Local energies of the spin-(1, ½) Ising–Heisenberg sawtooth chain

Each cell n ∈ ℤ has spins aₙ and bₙ of lengths 1 and ½ (ħ = 1), and

H = Σₙ [aₙ·bₙ + bₙ·aₙ₊₁ + 1.5 aᶻₙaᶻₙ₊₁].

Bound the ground-state energy per cell, e, by Barta's inequality with Jastrow functions.

Bounds are rounded outwards (lower ones down, upper ones and ⟨H⟩ up). Gaps come from the printed bounds.

Turning every aₙ by π about z leaves no positive off-diagonal element. The ground state is then nonnegative, so for any ψ > 0, e is an average of the local energy Hψ/ψ per cell over configurations, and at least its minimum. For spins of length s and z component m, put ψ = φ Π √binomial(2s, s + m). A step from m to m ± 1 then contributes s ∓ m in place of a square root. A pattern lists the sites in the order a₁, b₁, a₂, … and repeats. In patterns, +, 0 and − are m = 1, 0 and −1.

For φ = 1 the local energy is 2.5 on +↑, −1.5 on +↓, −1 on 0↑, 0.5 on +↑+↓, −2.5 on +↑−↑ and −2 on +↓0↓, and a search of all patterns finds nothing lower than −2.5.

For φ = Πₙ u^((aᶻₙ)²), lowering aᶻₙ and raising bᶻₙ multiplies φ by u^(−2aᶻₙ + 1); lowering bᶻₙ and raising aᶻₙ₊₁, by u^(2aᶻₙ₊₁ + 1) (with the values before the move).

pattern | local energy | at u = 2
+↑ | 2.5 | 2.5000
+↓ | 0.5 − 2u⁻¹ | −0.5000
0↑ | −u | −2.0000
+↑+↓ | 1.5 − u⁻¹ | 1.0000
+↑−↑ | −1.5 − u⁻¹ | −2.0000
+↓0↓ | −0.5 − u⁻¹ − 0.5u | −2.0000

Each piece of the local energy depends on at most three consecutive spins, so a configuration is a path through overlapping words, and the lowest is a cycle. The table shows a few, including the lowest from a search of them all, the pattern 0↑, so e ≥ −2.

A matrix-product state of bond dimension 32 gives e ≤ −1.849. Each row below optimizes one factor for every product of z components of its type and of even degree. Distances count places in the order above. The factors printed above were simplified, so a row of the same type can do better. A gap is the distance to −1.849 as a fraction of |e| ≈ 1.849.

products | factors | e ≥ | gap | some lowest patterns | ⟨H⟩ in ψ | time
one site | 1 | −2 | 8.2% | 0↑, +↑−↓, +↓−↓ | −0.79999 | 0.01 s
pairs, distance ≤ 1 | 3 | −2 | 8.2% | 0↑, 0↓, +↑−↓ | −0.79999 | 0.01 s
pairs, distance ≤ 2 | 5 | −2 | 8.2% | +↑−↓, +↓0↓, +↓−↑ | −1.404 | 0.03 s
pairs, distance ≤ 3 | 7 | −1.930 | 4.4% | +↑−↓, +↓−↑, 0↑0↓ | −1.651 | 0.03 s
pairs, distance ≤ 4 | 9 | −1.930 | 4.4% | +↑−↓, +↓−↑, 0↑0↓ | −1.651 | 0.1 s
degree ≤ 4, distance ≤ 2 | 9 | −2 | 8.2% | +↑−↓, +↓0↓, +↓−↑ | −1.302 | 0.04 s
degree ≤ 4, distance ≤ 3 | 19 | −1.895 | 2.5% | +↑−↓, +↓−↑, +↑+↑−↓−↓ | −1.763 | 0.3 s

So local energies and that state give −1.895 ≤ e ≤ −1.849. The lower bound comes from the optimized factors of the row “degree ≤ 4, distance ≤ 3”, by a separate certificate that is not printed. For comparison, locally translation-invariant density matrices on seven spins give e ≥ −1.873 (1 s), a gap of 0.024, which is 1.9 times narrower than the 0.046 of local energies. Altogether, with those density matrices, −1.873 ≤ e ≤ −1.849.